Error bounds on the dipole moment μ_z of difluorocarbene

Difluorocarbene, CF₂, lies in the yz plane, with z pointing from C along the bisector of its two equal bonds. It has C–F = 1.30 Å and ∠FCF = 105°. Ĥ is the Coulomb Hamiltonian of 16 electrons (8 more are frozen) in 11 orbitals: 2b₂² 4a₁² 3b₂² 5a₁² 1b₁² 1a₂² 4b₂² 6a₁² of Hartree–Fock (RHF) in cc-pVDZ, and the 3 virtual combinations closest to the STO-3G space. Its rounded integrals define a finite-basis problem, not the continuum one. Energies are in mEh, with totals counted from E(RHF) = −236.673 Eh. The Fock levels are 2b₂ −1668 (88% on F), 4a₁ −961 (76% on F), 3b₂ −823 (82% on F), 5a₁ −795 (85% on F), 1b₁ −774 (84% on F), 1a₂ −693 (100% on F), 4b₂ −679 (100% on F), 6a₁ −472 (77% on C), 2b₁ 153 (84% on C), 5b₂ 521 (71% on C) and 7a₁ 574 (64% on C). Percentages are uncertified weights of orbitals on sets of like atoms and, below, of vectors in excitations i → a of the RHF determinant (only the largest are listed).

ψ is the lowest of 2351 ¹A₁ states (in C₂v), and A is the dipole moment μ_z, Σqz over all charges q, about the centre of nuclear charge (in D). Operators are projected on these states. Enclose ⟨A⟩ in ψ from the means E, a and standard deviations σ, Δ of Ĥ, A in trial states φ: configuration interaction truncated by excitation rank. A sharp floor under the second level may be used. Bounds are rounded outwards. Widths are taken from the printed bounds; other table entries, intermediate steps and diagnostics use unrounded values.

As an exception, ratios quoted in the text come from the printed numbers. Bounds on sin θ and the margin after ± are rounded up, and the worst-case cos θ down.

The one-electron matrix of A has the rounded eigenvalues −2.45, −1.49, −0.95, −0.87, −0.82, −0.77, 0.36, 0.83, 2.83, 3.25, 5.14, and the frozen electrons add 0.95. Filling the unrounded ones from either end with 8 pairs gives A₋ = −11.4 ≤ A ≤ A₊ = 20.9. Shell by shell, RHF gives 0.954 (frozen electrons) − 2×0.552 (2b₂) − 2×0.468 (4a₁) − 2×0.717 (3b₂) − 2×0.203 (5a₁) − 2×0.510 (1b₁) − 2×0.867 (1a₂) − 2×0.792 (4b₂) + 2×3.771 (6a₁) ≈ 0.28. The determinant's Δ² = 2×1.56² (3b₂ → 5b₂) + 2×1.21² (1b₁ → 2b₁) + 2×0.965² (6a₁ → 7a₁) + 2×0.520² (4a₁ → 7a₁) + 2×0.439² (5a₁ → 7a₁) + 2×0.322² (2b₂ → 5b₂) ≈ 3.29², and its σ² = 387² is 9.1% 3b₂ 1b₁ → 2b₁ 5b₂, 7.1% 4a₁ 3b₂ → 5b₂ 7a₁ and 6.0% 4a₁ 1b₁ → 2b₁ 7a₁. The second ¹A₁ level (85% 6a₁² → 2b₁²), rounded down, is β = 376. A verified Cholesky factorization of Ĥ − β plus a rank-one term proves that only ψ lies below it (this step needs the whole matrix, and is not timed below).

Write ψ = φ cos θ + χ sin θ, with χ ⊥ φ. Any admixture of levels above β adds to the spread of φ's energy, so (Temple, Eckart) tan θ ≤ σ/(β − E), which for CISD is 136.8/(376 + 77.2): at worst, sin θ = 0.289 and cos θ = 0.9573. If B ⪰ 0 has mean b in φ, Cauchy–Schwarz gives ⟨B⟩ ≥ ⟨ψ|B|φ⟩²/b ≥ (b cos θ − Δ sin θ)²/b for a positive bracket (Weinhold). Here a = 0.52 and Δ = 3.136. For B = A + 11.4 the bracket is 11.92×0.9573 − 3.136×0.289 = 10.50, so ⟨A⟩ ≥ −11.4 + 10.50²/11.92 ≈ −2.2. For B = 20.9 − A the bracket is 20.38×0.9573 − 3.136×0.289 = 18.60, so ⟨A⟩ ≤ 20.9 − 18.60²/20.38 ≈ 4.0. Without Δ, the bound a ± (A₊ − A₋) sin θ = 0.52 ± 9.34 is 3.0 times as wide.

The same steps for each trial state, with the milliseconds taken to find it, give:
φ | dimension | ms | E | σ | a | Δ | sin θ ≤ | lower | upper
RHF | 1 | <0.1 | 0.0 | 387 | 0.28 | 3.29 | 0.718 | −8.6 | 14.0
CISD | 94 | 0.7 | −77.2 | 137 | 0.52 | 3.14 | 0.289 | −2.2 | 4.0
CISDT | 445 | 11 | −81.2 | 77.2 | 0.49 | 3.09 | 0.167 | −0.9 | 2.1
CISDTQ | 1269 | 840 | −82.9 | 20.9 | 0.49 | 3.08 | 0.0455 | 0.19 | 0.82
CISDTQ5 | 2031 | 2100 | −82.9 | 4.92 | 0.49 | 3.08 | 0.0108 | 0.42 | 0.57

The RHF value, 0.277, is first excluded by CISDTQ5, and that proves that correlation in this space raises ⟨A⟩ by 0.14 to 0.30 D. ⟨A⟩ is positive, as CISDTQ is the first to prove. The width at CISDTQ5 is 69% of 0.217, the distance from RHF's 0.277 to the uncertified true 0.494.

Diagonalization (uncertified) gives E₀ = −82.95 and ⟨A⟩ = 0.494, and locates the slack. For some of the trial states, the table compares the bound on sin θ that an exact E₀ would allow with the true value, and then shows what the error χ is made of and how much it changes ⟨A⟩:
φ | E − E₀ | Eckart's √((E − E₀)/(β − E₀)) | true sin θ | χ | unsigned cosine of χ and (A − a)φ | linear term, sin 2θ ⟨χ, Aφ⟩ | ⟨A⟩ − a
CISD | 5.7 | 0.12 | 0.049 | 61% triples | 0.097 | −0.030 | −0.024
CISDT | 1.8 | 0.062 | 0.025 | 86% quadruples | 0.020 | 0.0031 | 0.0035
CISDTQ | 0.082 | 0.014 | 0.0042 | 89% 5-fold excitations | 0.016 | −0.00042 | −0.00031
CISDTQ5 | 0.0045 | 0.0032 | 0.00095 | 98% 6-fold excitations | 0.00024 | 1.4×10⁻⁶ | 4.2×10⁻⁶

At CISDT, the bound on sin θ is 6.7 times the truth: it allows for an error only 459 above E₀, while the root-mean-square excitation is 3090. For CISDT, (A − a)φ is 88% singles and χ mainly quadruples, and taking the two as parallel overstates the linear term 50-fold.

With CISDTQ5's sin θ ≤ 0.0108, other observables are bounded too:
observable | range | RHF | a | Δ | lower | upper
C–F midpoint density, the density of all electrons halfway between those nuclei, averaged over the 2 such bonds (in a₀⁻³) | [0.085, 0.405] | 0.381 | 0.3783 | 0.0424 | 0.3773 | 0.3793
spatial extent, Σr² over the 16 active electrons, about the centre of nuclear charge (in a₀²) | [68.1, 91.4] | 86.75 | 86.40 | 2.68 | 86.34 | 86.47

Varying ∠FCF, with new orbitals, CISDTQ5 gives:
∠FCF | β − E | σ | sin θ ≤ | range | a | Δ | lower | upper
90° | 492 | 4.76 | 0.00967 | [−12.3, 23.7] | 0.07 | 3.56 | −0.01 | 0.14
105° | 459 | 4.92 | 0.0108 | [−11.4, 20.9] | 0.49 | 3.08 | 0.42 | 0.57
120° | 401 | 5.31 | 0.0133 | [−10.4, 17.8] | 0.94 | 2.58 | 0.87 | 1.02
140° | 287 | 6.22 | 0.0217 | [−8.8, 13.5] | 1.52 | 2.00 | 1.43 | 1.62
160° | 132 | 8.09 | 0.0611 | [−7.4, 10.7] | 1.94 | 1.82 | 1.68 | 2.20

So ⟨A⟩ rises at each step from 90° to 160°.